Casimir bounds for Fe₃Mo₂ as a sulfide-bridged cubane with a dangling site

Sites 1, 3 are Fe³⁺ (s = 5/2); sites 2, 5 are Mo³⁺ (s = 3/2); site 4 is Fe²⁺ (s = 2). H = Σ J Sᵢ·Sⱼ over 7 bonds (model values, cm⁻¹):
J = 400 on 1–3
J = 200 on 1–2, 1–4, 2–3, 2–4, 3–4, 4–5
Bound E₀, the lowest of its 2880 energies, by splitting H into solvable pieces.

Bounds are rounded outwards (lower ones down, upper ones up). Gaps come from the printed bounds.

If H is a sum of pieces, E₀ is at least the sum of their lowest eigenvalues. S(A) sums the spins on the sites A, so S(A)² = Σ s(s+1) + 2Σ Sᵢ·Sⱼ. Two such spins of sizes a and b, coupled to c (written a ⊗ b → c), have S(A)·S(B) = [c(c+1) − a(a+1) − b(b+1)]/2. Images are under (1 3).

Minimizing each bond, E₀ ≥ −2×200×(3/2)×(5/2 + 1) − 400×(5/2)×(5/2 + 1) − 2×200×2×(5/2 + 1) − 2×200×(3/2)×(2 + 1) = −10200. That would need S₄·S(1,2,3,5) = −2×7 − 2×4.5 = −23, below its minimum −18.

A star is a site with some of its neighbours. A linear program shares the couplings among stars:
  200 S₄·S(1,2,3,5) ≥ −200×2×(8 + 1) = −3600
  200 S₁·S(2,3) ≥ −200×(5/2)×(4 + 1) = −2500; likewise S₃·S(1,2)
Pairs in several pieces get their full J: 2×200 = 400 on 1–3 (and pairs equivalent by symmetry). So E₀ ≥ −3600 − 2×2500 = −8600. No weights do better: ⟨Sᵢ·Sⱼ⟩ = −3.75 on 1–2, 2–3; −8.75 on 1–3; −5 on 1–4, 3–4; −3.5 on 2–4; −4.5 on 4–5 obeys all such inequalities at this energy. But it makes S(1,2,3,4)² = 27.25 + 2×(−2×3.75 − 8.75 − 2×5 − 3.5) = −32.25, below its minimum 0.75.

Adding triangles and tetrahedra:
  100 S(1,2,3,4)² ≥ 100×(1/2)×(3/2) = 75
  200 S₁·S₃ ≥ −200×(5/2)×(5/2 + 1) = −1750
  200 S₄·S₅ ≥ −200×(3/2)×(2 + 1) = −900
Pairs in several pieces get their full J: 2×200 = 400 on 1–3. Subtract the squares' s(s+1) terms, 200×8.75 + 100×3.75 + 100×6 = 2725. So E₀ ≥ 75 − 1750 − 900 − 2725 = −5300. Bicliques such as S(1,2)·S(3,4) gain nothing.

S(A)², S(B)² and S(A)·S(B) commute, so mixed pieces are solvable too, bonded or not:
  200 S₄·S(1,2,3,5) + 50 S(1,2,3,5)² is least at 2 ⊗ 4 → 2: 200×(−10) + 50×20 = −1000
  −100 S₅·S(1,2,3) + 50 S(1,2,3)² is least at 3/2 ⊗ 3/2 → 3: −100×2.25 + 50×3.75 = −37.5
  200 S₁·S₃ ≥ −200×(5/2)×(5/2 + 1) = −1750
Pairs in several pieces get their full J: 2×100 = 200 on 1–2; 200 + 2×100 = 400 on 1–3; 100 − 100 = 0 on 1–5, 2–5. Subtract the squares' s(s+1) terms, 200×8.75 + 150×3.75 = 2312.5. So E₀ ≥ −1000 − 37.5 − 1750 − 2312.5 = −5100.

Any state's mean energy bounds E₀ from above. A collinear state with 3, 4 down frustrates 1–2, 3–4 and gives −2500 − 1000 − 750 − 2×600 + 750 + 1000 = −3700. In a coupled state Sᵢ acts as gᵢS(A) (projection theorem), with g = 1 at first. Joining A to B adds the energy K times the product S(A)·S(B), where K = Σ J gᵢgⱼ over the bonds between them:
  Align S(2,5) to 3: g = 1/2.
  S₁ with S₃, 5/2 ⊗ 5/2 → 0: product (0 − 8.75 − 8.75)/2 = −8.75, K = 400, energy −3500.
  S(2,5) with S₄, 3 ⊗ 2 → 1: product (2 − 12 − 6)/2 = −8, K = 2×200×(1/2) = 200, energy −1600.
So E₀ ≤ −3500 − 1600 = −5100, with S = 1 carried by S(2,4,5).

method | certified E₀ | relative gap to −5100.0
7 bonds | ≥ −10200.0 | 100%
+ 23 stars | ≥ −8600.0 | 69%
+ 5 triangles and tetrahedra | ≥ −5300.0 | 3.9%
+ 3 bicliques | ≥ −5300.0 | 3.9%
3 pieces as above | ≥ −5100.0 | 0
SDP, ⟨O†O⟩ ≥ 0 for O linear in the spins (7 moments, <0.1 s) | ≥ −5410.6 | 6.1%
SDP, O quadratic (41 moments, <0.1 s) | ≥ −5100.01 | <0.001%
collinear | ≤ −3700.0 | 27%
coupled | ≤ −5100.0 | 0

The bounds meet: E₀ = −5100 cm⁻¹ exactly, and the coupled state minimizes every piece of the last split at once.